Two charged anyons with statistics parameter 1/3 in a trap, between two solvable couplings

Two anyons in a plane gain the phase exp(iπα), α = 1/3, on exchange, and their wavefunction vanishes at contact. They have H = ½(p₁² + p₂² + r₁² + r₂²) + V in oscillator units, with V = 11/r at distance r. E is the lowest level with relative angular momentum −2 + α and an unexcited centre of mass.

Bounds are rounded outwards (lower ones down, upper ones up), and λ's fraction of the way between the solvable couplings is rounded down. Relative errors come from the printed numbers.

Write the state as f(r) times the free r^(5/3) exp(−r²/4). On f, H = 11/3 + K + V, and means ⟨…⟩ have the weight r^(13/3) exp(−r²/2). Here Krᵏ = k rᵏ − k(k + 10/3) rᵏ⁻². With V = λ/r and ε = E − 11/3, f = Σcₖrᵏ needs k(k + 10/3)cₖ = λcₖ₋₁ + (k − 2 − ε)cₖ₋₂, with c₀ = 1.

To end at degree 4 the series needs ε = 4, and then c₁ = (3/13)λ, c₂ = −3/8 + (9/416)λ², c₃ = −(111/1976)λ + (9/7904)λ³, c₄ = 9/352 − (1179/347776)λ² + (27/695552)λ⁴ and c₅ = (21321/10868000)λ − (189/1738880)λ³ + (81/86944000)λ⁵. The largest zero of c₅, λ² = 175/3 + √1297, λ ≈ 9.71325, gives the nodeless ground state f ≈ 1 + 2.242r + 1.666r² + 0.4979r³ + 0.05126r⁴.

To end at degree 5 the series needs ε = 5, and then c₁ = (3/13)λ, c₂ = −15/32 + (9/416)λ², c₃ = −(579/7904)λ + (9/7904)λ³, c₄ = 135/2816 − (63/13376)λ² + (27/695552)λ⁴, c₅ = (405747/86944000)λ − (729/4347200)λ³ + (81/86944000)λ⁵ and c₆ = −135/157696 + (815247/4868864000)λ² − (27/7321600)λ⁴ + (81/4868864000)λ⁶. The largest zero of c₆, λ ≈ 12.6971, gives likewise f ≈ 1 + 2.930r + 3.019r² + 1.401r³ + 0.2975r⁴ + 0.02343r⁵.

ε(λ) is concave, being a minimum of linear functions, and λ = 11 lies at least 0.43123 of the way from 9.71325 to 12.6971, so ε ≥ 4 + 0.43123 ≥ 4.4312. The two exact states, used as trial states, give the tangents 4 + 1.28675 × 0.34740 ≤ 4.4471 and 5 − 1.6971 × 0.32389 ≤ 4.4504, whose slopes are their means of 1/r. The chord can be rescaled. Give the first problem 0.58 of the relative kinetic energy and 0.511 of the trap, and the second the rest. They use 9.71325(0.58³ × 0.511)^¼ + 12.6971(0.42³ × 0.489)^¼ ≈ 10.9976 of λ, so ε ≥ (20/3)√(0.58 × 0.511) + (23/3)√(0.42 × 0.489) − 8/3 ≥ 4.4371.

At λ = 11 itself, take ε = 4.426, the best from a scan, and stop at degree 5, working with exact coefficients and rounding only for display:
f ≈ 1 + (33/13)r + 2.2029r² + 0.81761r³ + 0.12442r⁴ + 0.0048645r⁵
(K + V − 4.426)f ≈ 0.0005070r⁴ + 0.002792r⁵.
Both are positive, so Barta gives ε ≥ 4.426.
With 4.526 and degree 4:
f ≈ 1 + (33/13)r + 2.1935r² + 0.79882r³ + 0.11067r⁴
(K + V − 4.526)f ≈ −0.001631r³ − 0.05821r⁴.
Their signs differ everywhere, so the mean energy is lower and ε ≤ 4.526.

⟨Krᵏ⟩ = 0 and ⟨r⟩ = μ = √2 Γ(19/6)/Γ(8/3) ≈ 2.204228 give ⟨r²⟩ = 16/3, ⟨r³⟩ = (19/3)μ, ⟨r⁴⟩ = 352/9, ⟨r⁵⟩ = (475/9)μ, ⟨r⁶⟩ = 9856/27, ⟨r⁷⟩ = (14725/27)μ and ⟨r⁸⟩ = 335104/81, and so on. So Barta's unrounded f has ⟨f²⟩ ≈ 1944.2, mean 4.426 + 0.01389962 and variance 5.014×10⁻⁵. The series ends at degree 6 with one change of sign at λ ≈ 10.26, where the second level is therefore at least 6, and it rises with λ, so Temple subtracts 5.014×10⁻⁵/(6 − 4.43989962).

Against the estimate ε ≈ 4.43987189 from 14 powers:
method | ε | relative error
chord | ≥ 4.4312 | 0.20%
rescaled chord | ≥ 4.4371 | 0.062%
series of degree 5 | ≥ 4.426 | 0.31%
Temple | ≥ 4.4398674 | 0.00010%
better tangent | ≤ 4.4471 | 0.16%
series of degree 4 | ≤ 4.526 | 1.9%
mean of Barta's f | ≤ 4.439900 | 0.00063%
Hence 8.1065340 ≤ E ≤ 8.106567.